A ring of 20 squares around 1/4 of a flux quantum

A B C D E F G
· H I ○ ○ J K
L M ○ ○ ○ N ·
O P Q R S T ·

A flux f = 1/4 threads the hole ○, and the lettered unit squares are field-free, with Neumann walls. Bound the lowest eigenvalue λ₁ of the continuum magnetic Laplacian.

Bounds, including those on the difference between two levels, are rounded outwards (lower ones down, upper ones up). Gaps and that difference come from the printed bounds.

For an upper bound, let ψ have constant modulus, and let its phase change only across the strips from the hole to the outside: D, E, N, Q, R and S of length 1; CI, HI, JK and LM of length 2. They cross at right angles in I, and add like resistors, to Σ1/length = 8, so λ₁ ≤ (π/2)²/(20×8) ≤ 0.0155.

From below, split ψ into its means on the squares and a remainder, which costs at least π². That gives 1/λ₁ ≤ 1/a + 1/π², where a is the lowest level of the squares' graph Laplacian, with the phase π/2 on PQ. Less 0.00976, that matrix has these Gaussian pivots:

square | neighbours | diagonal | pivot
A | B | 0.99024 | 0.990
B | A C H | 2.99024 | 1.980
C | B D I | 2.99024 | 2.485
D | C E | 1.99024 | 1.588
E | D F | 1.99024 | 1.360
F | E G J | 2.99024 | 2.255
G | F K | 1.99024 | 1.547
H | B I M | 2.99024 | 2.340
I | C H | 1.99024 | 0.709
J | F K N | 2.99024 | 2.392
K | G J | 1.99024 | 0.630
L | M O | 1.99024 | 1.990
M | H L P | 2.99024 | 1.597
N | J T | 1.99024 | 1.085
O | L P | 1.99024 | 1.327
P | M O Q | 2.99024 | 1.041
Q | P R | 1.99024 | 1.030
R | Q S | 1.99024 | 1.019
S | R T | 1.99024 | 1.009
T | N S | 1.99024 | 0.00015

All 20 are positive, so a > 0.00976 and λ₁ ≥ 0.00975. On Crouzeix–Raviart triangles of diameter h:

h | edges | Liu's bound | linear Ritz | gap/Ritz | time
1 | 137 | 0.0105 | 0.0126 | 17% | 20 ms
1/2 | 514 | 0.01104 | 0.01186 | 6.9% | 40 ms
1/4 | 1988 | 0.01126 | 0.01160 | 2.9% | 80 ms
1/8 | 7816 | 0.01136 | 0.01149 | 1.1% | 0.4 s

Given Liu's bound on a higher level, Lehmann–Goerisch with quartic elements encloses two.

f | graph bound | given | λ₁ | λ₂ | strips' bound
1/10 | 0.00156 | λ₃ ≥ 0.242 | 0.001846 to 0.001847 | 0.1305 to 0.1306 | π²/4000 ≤ 0.00247
1/5 | 0.00626 | λ₃ ≥ 0.266 | 0.007345 to 0.007346 | 0.1104 to 0.1105 | π²/1000 ≤ 0.00987
1/4 | 0.00975 | λ₃ ≥ 0.28 | 0.01142 to 0.01143 | 0.09930 to 0.09932 | π²/640 ≤ 0.0155
3/10 | 0.0138 | λ₃ ≥ 0.294 | 0.01633 to 0.01634 | 0.08821 to 0.08822 | 9π²/4000 ≤ 0.0223
2/5 | 0.0241 | λ₃ ≥ 0.319 | 0.02825 to 0.02826 | 0.06761 to 0.06762 | π²/250 ≤ 0.0395
9/20 | 0.0296 | λ₃ ≥ 0.327 | 0.03443 to 0.03444 | 0.05919 to 0.05920 | 81π²/16000 ≤ 0.0500
1/2 | 0.0325 | λ₃ ≥ 0.33 | 0.03780 to 0.03781 | 0.05507 to 0.05508 | π²/160 ≤ 0.0617

At f = 1/2 they avoid crossing by 0.0172 to 0.0173, and the lower quartic state has these probabilities, in percent and uncertified:

 9.6  9.1  8.3  6.7  4.7  3.1  2.7
   ·  8.6  8.5    ○    ○  2.0  2.2
 7.6  7.4    ○    ○    ○  0.6    ·
 7.2  6.1  3.8  1.5  0.3 <0.1    ·